Consistent marginals for the three-spin Ising chain in a transverse field

Each site n ∈ ℤ has a spin ½, with Pauli matrices Xₙ, Yₙ, Zₙ, and

H = Σₙ [−XₙXₙ₊₁Xₙ₊₂ − Zₙ].

Bound the ground-state energy per site, e, by requiring a cluster's density matrix to look translation invariant.

Gaps and percentages come from the printed, rounded numbers, unless stated otherwise.

On sites 1…4, sharing each term equally among its copies gives

K = −(1/2) (X₁X₂X₃ + X₂X₃X₄) − (1/4) (Z₁ + Z₂ + Z₃ + Z₄),

whose translates add up to H. The lowest of the 16 levels of K is −1.3407. The lowest is a root of 2λ³ + λ² − 3λ − 1. So e ≥ −1.3407 (bounds are verified and rounded outwards). Averaged over translations, the true state has the same reduced density matrix (marginal) on sites 1, 2, 3 and on 2, 3, 4, and minimizing ⟨K⟩ under that condition raises the bound to −1.2662. To see what matters, each row below requires one more operator to have the same mean on all its copies in the cluster. Each was picked for its gain and simplicity, from up to 13 tried at that step.

operator | copies' means in the previous optimal density matrix | e ≥ | part of the full gain so far
ZₙZₙ₊₁ | 0.72, 1.00, 0.72 | −1.3000 | 55%
Zₙ | 0.74, 0.60, 0.60, 0.74 | −1.2674 | 98%

The multipliers of these conditions add terms that cancel between translates. Rounded, they give the certificate

K′ = −0.5 X₁X₂X₃ − 0.5 X₂X₃X₄ − 0.04 Z₁ − 0.46 Z₂ − 0.46 Z₃ − 0.04 Z₄ − 0.12 Z₁Z₂ + 0.24 Z₂Z₃ − 0.12 Z₃Z₄.

The lowest of the 16 levels of K′ is −1.27134. So e ≥ −1.2714. The last row's −1.2674 uses the multipliers before rounding, and the full −1.2662 uses all the conditions, in separate certificates.

On sites 1…5, equal shares give −1.3065, and equal marginals on 1…4 and on 2…5 give −1.2473.

operator | copies' means in the previous optimal density matrix | e ≥ | part of the full gain so far | lost if only this row is dropped (from unrounded values)
Zₙ | 0.76, 0.63, 0.58, 0.63, 0.76 | −1.2730 | 57% | 70%
ZₙZₙ₊₁Zₙ₊₃ | 0.63, 0.99 | −1.2623 | 75% | 38%
ZₙZₙ₊₃ | 0.65, 0.52 | −1.2490 | 97% | 10%
ZₙZₙ₊₁Zₙ₊₂ | 0.511, 0.589, 0.511 | −1.2473 | 100% | 3%

Rounded, the multipliers of these conditions give

K″ = −0.34 X₁X₂X₃ − 0.32 X₂X₃X₄ − 0.34 X₃X₄X₅ − 0.08 Z₁ − 0.26 Z₂ − 0.42 Z₃ − 0.24 Z₄ − 0.08 Z₁Z₂Z₄ + 0.08 Z₂Z₃Z₅ + 0.14 Z₁Z₄ − 0.14 Z₂Z₅ + 0.02 Z₁Z₂Z₃ + 0.04 Z₂Z₃Z₄ − 0.06 Z₃Z₄Z₅.

The lowest of the 32 levels of K″ is −1.24955. So e ≥ −1.2496. The last row's −1.2473 uses the multipliers before rounding, in a separate certificate.

Matrix-product states of bond dimension χ give e ≤ −1.192 (χ = 2), −1.197 (χ = 4) and −1.198 (χ = 8 to 32). The best product state found has −1.1721, so the correlation energy is about 0.0259. The table's three lower bounds impose no condition, equal means for the terms of H, and equal marginals. The gap from the third to −1.198 is given relative to the correlation energy.

cluster | states | no condition | terms of H | marginals | gap | time
1, 2, 3 | 8 | −1.415 | −1.415 | −1.415 | 838% | 0.01 s
1…4 | 16 | −1.3407 | −4/3 | −1.2662 | 263% | 0.01 s
1…5 | 32 | −1.3065 | −1.2711 | −1.2473 | 190% | 0.02 s
1…6 | 64 | −1.287 | −1.2473 | −1.2473 | 190% | 0.07 s
1…7 | 128 | −1.274 | −1.238 | −1.224 | 100% | 1 s

Hence −1.224 ≤ e ≤ −1.198. The lower bound comes from the marginals on sites 1…7, by a separate certificate that is not printed. On sites 1…7, operators outside H close 35% of the gap left at −1.238.

uncertified mean | optimum on 4 spins | on 7 | trial state
XₙXₙ₊₁Xₙ₊₂ | 0.633 | 0.612 | 0.611
Zₙ | 0.633 | 0.612 | 0.587
ZₙZₙ₊₁ | 0.648 | 0.583 | 0.529

The optimum has entropy 0.87 bits on sites 1…4 but 1.31 on 1, 2, 3, a drop that no translation-invariant state can have. On 1…7 the drop is 0.44 bits.

With coefficient g on O = Zₙ, equal marginals within sites 1…6 and freshly optimized trial states with χ ≤ 16 give:

g | e ≥ | e ≤ | product state | gap | ⟨O⟩ at the optimum | in the trial state
−0.25 | −1.01070 | −1.01049 | −1.01043 | 350% | 0.088 | 0.085
−0.5 | −1.04646 | −1.04292 | −1.04197 | 373% | 0.207 | 0.177
−1 | −1.2473 | −1.198 | −1.1721 | 190% | 0.624 | 0.578
−1.5 | −1.636 | −1.617 | −1.500 | 16% | 0.875 | 0.911
−2 | −2.0930 | −2.0858 | −2.0000 | 8.4% | 0.943 | 0.954